The Hartree–Fock weight in GaN, from energy moments

GaN has a bond of 1.72 Å, with z pointing from Ga to N. Ĥ is the Coulomb Hamiltonian of 8 electrons (30 more are frozen) in 8 orbitals: 8σ² 9σ² 4π⁴ of Hartree–Fock (RHF) in cc-pVTZ, and the span of their 4 most occupied MP2 natural virtuals. Its rounded integrals define a finite-basis problem, not the continuum one. Energies are in mEh, with totals counted from E(RHF) = −1977.555 Eh. The Fock levels are 8σ −956 (74% on N), 9σ −409 (80% on Ga), 4π −384 (84% on N), 10σ 48 (69% on N), 5π 329 (78% on Ga) and 11σ 743. Percentages are uncertified weights of orbitals on atoms and, below, of vectors in excitations i → a of the RHF determinant (only the largest are listed).

ψ is the lowest of 492 ¹A₁ states (in C₂v), with energy E₀. Bound w = |⟨Φ|ψ⟩|², for the RHF determinant Φ, from its Lanczos coefficients a_k (diagonal) and b_k, which encode its energy moments, and a sharp floor under the second level. Bounds are rounded outwards. Widths are taken from the printed bounds; other table entries, intermediate steps and diagnostics use unrounded values.

As exceptions, (V/D)², the share of the variance and the share of the slack come from the printed numbers.

The second ¹A₁ level (95% 4π² → 10σ²), rounded down, is β = −25. A verified Cholesky factorization of Ĥ − β plus a rank-one term proves that only ψ lies below it (this step needs the whole matrix, and is not timed below). So w is Φ's whole weight below −25. These are the heaviest excitations in ψ, each with the norm V and mean energy D of its part of ĤΦ, and the first-order weight (V/D)² (all uncertified):
excitation | coupling V | energy D | (V/D)² | weight in ψ
9σ → 10σ | 0 | – | 0 | 0.043
9σ 4π → 10σ 5π | 192 | 917 | 0.044 | 0.039
9σ² → 10σ² | 97 | 631 | 0.024 | 0.032
4π² → 5π² | 246 | 1242 | 0.039 | 0.026
4π² → 10σ² | 35 | 82 | 0.18 | 0.0084

Their V² make up 58% of the variance, b₁² = 430.38². As the mean a₁ = 0 lies above β = −25, two moments allow w = 0. Next, a₂ = 1755.59, so the Ritz values are 877.795 ∓ √(877.795² + 430.38²) = −99.83 and 1855.42. As E₀ is below the first, averaging (Ĥ − 1855.42)² in Φ gives w ≤ (430.38² + 1855.42²)/1955.25² ≈ 0.949 (Gauss). For the other side, the pivots of the Lanczos matrix minus β start from d₁ = 25, with d₂ = 1755.59 + 25 − 430.38²/25 = −5628.5. Closing the chain with a* = β + b₂²/d₂ = −25 + 964.20²/(−5628.5) = −190.2 makes β an eigenvalue, with the levels −633.6, −25 and 2224 (Gauss–Radau) and the lowest eigenvector (1, −1.4721, 3.2013). No spectrum with these moments has less weight below β (Chebyshev–Markov–Stieltjes), so w ≥ 1/(1 + 1.4721² + 3.2013²) ≈ 0.074.

Repeating this for 10 steps (1 ms to find a_k and b_k), the lowest levels also enclose E₀ (Lehmann, Ritz). The last column uses the uncertified w = 0.8109:
k | a_k | b_k | d_k | a* | E₀ ≥ | E₀ ≤ | w ≥ | w ≤ | width/(1 − w)
1 | 0 | 430 | 25 | 7384 | none | 0 | 0 | 1 | 5.3
2 | 1756 | 964 | −5628 | −190 | −633.6 | −99.8 | 0.074 | 0.949 | 4.6
3 | 2854 | 1547 | 3044 | 761 | −249.7 | −118.6 | 0.306 | 0.923 | 3.3
4 | 3256 | 1848 | 2495 | 1343 | −179.6 | −125.8 | 0.509 | 0.906 | 2.1
5 | 3256 | 1813 | 1912 | 1693 | −160.1 | −130.7 | 0.616 | 0.888 | 1.4
6 | 3034 | 1423 | 1340 | 1486 | −153.0 | −135.9 | 0.669 | 0.859 | 1.0
7 | 3055 | 1168 | 1568 | 845 | −147.7 | −139.3 | 0.720 | 0.832 | 0.59
8 | 2798 | 1256 | 1952 | 783 | −144.0 | −140.4 | 0.766 | 0.821 | 0.29
9 | 2369 | 1286 | 1586 | 1017 | −142.6 | −140.9 | 0.787 | 0.816 | 0.15
10 | 2683 | 1293 | 1666 | 979 | −141.86 | −141.12 | 0.799 | 0.814 | 0.079

At k = 3, 82% of the slack is in the lower bound, whose spectrum puts 0.64 at −25. The true second level has no weight, and the heaviest excited levels have 0.10 at 76 (60% 9σ → 10σ), 0.011 at 250 (39% 9σ² → 10σ²) and 0.019 at 1047 (33% 4π² → 5π²), uncertified. Lowering β to −83 or −118 would leave w ≥ 0.045 or 0. Knowing E₀ = −141.27 would give Gordon's w ≤ 1/(1 + (141.27/430.38)²) ≈ 0.903, and then [0.585, 0.872] at k = 2, [0.711, 0.848] at k = 3 and [0.749, 0.828] at k = 4.

Varying Ga–N, with new orbitals each time:
Ga–N | b₁ | a₂ | b₂ | β | w ≥ (Cantelli) | w at k = 2 | w later | heaviest excitation
1.50 Å | 453 | 1804 | 998 | 46 | 0.010 | [0.261, 0.947] | [0.8156, 0.8184] at k = 11 | 5.3% 9σ² → 10σ²
1.72 Å | 430 | 1756 | 964 | −25 | none | [0.074, 0.949] | [0.8087, 0.8114] at k = 12 | 4.3% 9σ → 10σ
2.00 Å | 395 | 1641 | 877 | −56 | none | [0.014, 0.951] | [0.8394, 0.8429] at k = 15 | 3.6% 4π² → 10σ²
2.30 Å | 367 | 1525 | 806 | −49 | none | [0.018, 0.951] | [0.8550, 0.8577] at k = 16 | 5.7% 4π² → 10σ²
2.80 Å | 334 | 1396 | 752 | −6 | none | [0.115, 0.951] | [0.8830, 0.8863] at k = 13 | 4.0% 4π² → 5π²

So w is lower at 1.72 Å than at any other value shown.